The saturation field of the spin-1 Heisenberg sawtooth chain with biquadratic exchange

Each cell n ∈ ℤ has spins aₙ and bₙ of length 1 (ħ = 1), and

H = H₀ − h Sᶻ_total, with H₀ = Σₙ [aₙ·bₙ + bₙ·aₙ₊₁ + 1.5 aₙ·aₙ₊₁ − (aₙ·bₙ)² − (bₙ·aₙ₊₁)² − 1.5 (aₙ·aₙ₊₁)²].

Bracket h_sat, the least h at which the polarized state is a ground state.

Bounds and percentage ranges are rounded outwards (lower ends down, upper ends up). Excesses come from the printed numbers.

The polarized state has ⟨H₀⟩ = 2 × 1 + 1.5 × 1 − 2 × 1 − 1.5 × 1 = 0 per cell. A magnon (one spin lowered by a step) of momentum k costs an eigenvalue of h + T, where the Hermitian matrix T has

T_aa = −5 + 3 cos k, T_bb = −2, T_ab = 1 + e^(−ik).

With u = cos k, det(h + T) = h² + 3uh − 7h − 8u + 8. This is h(h − 4) at k = 0 and (h − 8)(h − 2) at k = π. Over all k, the largest root in h occurs at k = π. Below it a magnon lowers the energy, so h_sat ≥ h₁ = 8, where det(h + T) = 16(u + 1).

N magnons that change H₀ by E prove h_sat ≥ −E/N. A site named twice is lowered twice. On Bloch sums of the magnon pairs a₁a₁, a₁a₂, a₁a₃ and b₁b₁ with momentum 0, H₀ changes by [[−18, 6, 0, −2], [6, −10, 3, 0], [0, 3, −10, 0], [−2, 0, 0, −6]], with lowest level at most −21.5868, so h_sat ≥ 10.7934, above h₁. Each row below limits the span from the first magnon to the last, in sites ordered a₁, b₁, a₂, …, which cramps the larger N.

N | greatest span | states | momentum | mean span | h_sat ≥ | above h₁?
2 | 48 | 98 | 0 | 0.5 | 10.9560 | yes
3 | 24 | 648 | π | 11.4 | 9.9285 | yes
4 | 12 | 860 | 0 | 7.8 | 10.6780 | yes
5 | 8 | 756 | π | 7.3 | 8.8384 | yes
6 | 6 | 432 | 0 | 5.7 | 7.3404 | no

The two magnons favour a₁a₁ (74%), a₁a₂ (20%) and b₁b₁ (1.8%), with the rest spread over other configurations.

From above, H is the sum of the translates of

K = a₁·b₁ + b₁·a₂ + (3/2) a₁·a₂ − (a₁·b₁)² − (b₁·a₂)² − (3/2) (a₁·a₂)² − h[(1/2) (aᶻ₁ + aᶻ₂) + bᶻ₁],

whose polarized state lies below all its states with 1, 2, 3 and 4 magnons beyond h ≈ 8.000, 11.865, 6.164 and 4.430 respectively (no larger number needs more than the highest of these), so h_sat ≤ 11.865. Longer runs of sites, and added terms that cancel between translates, give these upper bounds:

best cluster tried of each length | equal shares | best terms added | excess over 10.9560 | time
a₁b₁a₂ | 11.865 | 11.865 | 8.3% | 0.06 s
a₁…b₂ | 12.498 | 11.842 | 8.1% | 0.1 s
a₁…a₃ | 13.782 | 11.203 | 2.3% | 0.3 s
a₁…b₃ | 13.361 | 11.198 | 2.2% | 0.9 s

So 10.9560 ≤ h_sat ≤ 11.198, which exceeds h₁ by 36.9 to 40.0%. The lower bound comes from the row with N = 2 and greatest span 48, and the upper from the row a₁…b₃, by separate certificates that are not printed.

With coupling g on (aₙ·aₙ₊₁)², and 2, 3 and 4 magnons kept within spans of only 32, 16 and 10 sites, which can understate or hide their binding:

g | h₁ | reached at | from 2 to 4 magnons | best upper bound on a₁…b₃
−0.375 | 8 | k = π | 8.4121 (N = 2) | 8.5414
−0.75 | 8 | k = π | 9.2221 (N = 2) | 9.4121
−2.25 | 8 | k = π | 12.7519 (N = 2) | 13.0166
−3 | 8 | k = π | 14.5763 (N = 2) | 14.8530
−4.5 | 8 | k = π | 18.2654 (N = 2) | 18.5536